A two-dimensional donor at the focus of a hard ellipse

Let r₁ and r₂ be the distances from z = −2 and z = 2 on the axis. An electron is kept to r₁ + r₂ < 8, with ψ = 0 on the boundary and H = −½∇² − 1/r₂, in effective atomic units. Enclose E, the lowest level that is odd in y, in the continuum (y, z) plane.

Bounds are rounded outwards (lower ones down, upper ones up), as are the least and greatest ratios before they are added. Gaps come from the printed numbers.

Removing the wall gives E ≥ −2/9. The disc of radius 2 about the nucleus fits inside, so a local-energy bound in it gives E ≤ 0.7608. The disc of radius 6 contains the cavity, so a local-energy bound in it gives E ≥ −0.2039.

With ξ, η = (r₁ ± r₂)/4 and ψ = y f(ξ)g(η), 2r₁r₂(H − ε)ψ/ψ = α(ξ) + β(η), where
  αf = (1 − ξ²)f″ − 3ξf′ − (8εξ² + 4ξ)f,
  βg = (η² − 1)g″ + 3ηg′ + (8εη² − 4η)g.
For positive f and g that vanish at the wall, min α + min β ≥ 0 proves E ≥ ε, and max α + max β ≤ 0 proves E ≤ ε, since (H − ε)ψ/ψ then has one sign (Barta). Put ξ = 1 + t in f and η = 1 − 2t in g, with derivatives in t from now on. When a quotient's numerator and denominator are expanded in t^j(1 − t)^(n − j), it is a weighted mean of the ratios of their coefficients.

At ε = 0.047:
  αf = −(2t + t²)f″ − (3 + 3t)f′ − (4.376 + 4.752t + 0.376t²)f, and a finite α needs f″(1) = −2f′(1),
  f = (1 − t)(121 − 95t + 27t² − 3t³) = 121 − 216t + 122t² − 30t³ + 3t⁴,
  α = (118.504 − 83.272t + 17.792t² − 7.456t³ + 4.104t⁴ + 1.128t⁵)/(121 − 95t + 27t² − 3t³),
  with ratios 118.504/121 ≈ 0.9794, 509.248/510 ≈ 0.9985, 869.744/857 ≈ 1.0149, 731.328/718 ≈ 1.0186, 302/300 ≈ 1.0067, 50.8/50 ≈ 1.0160.
  βg = −(t − t²)g″ − (1.5 − 3t)g′ − (3.624 − 6.496t − 1.504t²)g,
  g = 22 − 39t + 26t² − 8t³ + t⁴,
  β = (−21.228 + 37.248t − 22.48t² + 1.232t³ + 7.512t⁴ − 5.536t⁵ + 1.504t⁶)/(22 − 39t + 26t² − 8t³ + t⁴),
  with ratios −21.228/22 ≈ −0.9649, −90.12/93 ≈ −0.9690, −154.66/161 ≈ −0.9606, −140.768/146 ≈ −0.9642, −69.612/73 ≈ −0.9536, −17.864/19 ≈ −0.9402, −1.748/2 ≈ −0.8740.
Since 0.979 − 0.970 > 0, E ≥ 0.047.

At ε = 0.07:
  αf = −(2t + t²)f″ − (3 + 3t)f′ − (4.56 + 5.12t + 0.56t²)f,
  f = (1 − t)(12 − 9t + 2t²) = 12 − 21t + 11t² − 2t³,
  α = (8.28 − 4.4t + 0.24t² − 5.2t³ − 1.12t⁴)/(12 − 9t + 2t²),
  with ratios 8.28/12 ≈ 0.690, 28.72/39 ≈ 0.736, 36.72/47 ≈ 0.781, 15.2/25 ≈ 0.608, −2.2/5 ≈ −0.440.
  βg = −(t − t²)g″ − (1.5 − 3t)g′ − (3.44 − 5.76t − 2.24t²)g,
  g = 12 − 21t + 13t² − 3t³,
  β = (−9.78 + 13.36t − 3.3t² − 6.84t³ + 11.84t⁴ − 6.72t⁵)/(12 − 21t + 13t² − 3t³),
  with ratios −9.78/12 ≈ −0.815, −35.54/39 ≈ −0.911, −47.66/49 ≈ −0.973, −34.38/30 ≈ −1.146, −7.2/9 ≈ −0.800, −1.44/1 ≈ −1.440.
Since 0.79 − 0.80 < 0, E ≤ 0.07.

Polynomials fitted to flatten α and β do better, and are checked exactly. Numerical solutions guide the fits and each ε. The ranges are taken at ε ≈ E, and gaps are relative to the rise 0.272 above the free level. Degree 2 gave no enclosure.
degree | range of α | range of β | lower | upper | relative gap | seconds
3 | 0.35 | 0.053 | 0.004 | 0.071 | 0.25 | 0.2
4 | 0.0086 | 0.0012 | 0.0496 | 0.0507 | 0.0040 | 0.2
6 | 1.3e-5 | 7.2e-6 | 0.0502509 | 0.0502529 | 7.4e-6 | 0.2
8 | 4.8e-9 | 1.8e-8 | 0.0502518755 | 0.0502518778 | 8.5e-9 | 0.2
α and β approach the separation constants 0.9544 and −0.9544 (uncertified).

Varying the wall's ξ:
wall's ξ | lower | upper
1.7 | 0.33240 | 0.33241
2 | 0.05025 | 0.05026
2.4 | −0.10387 | −0.10386
2.8 | −0.16733 | −0.16732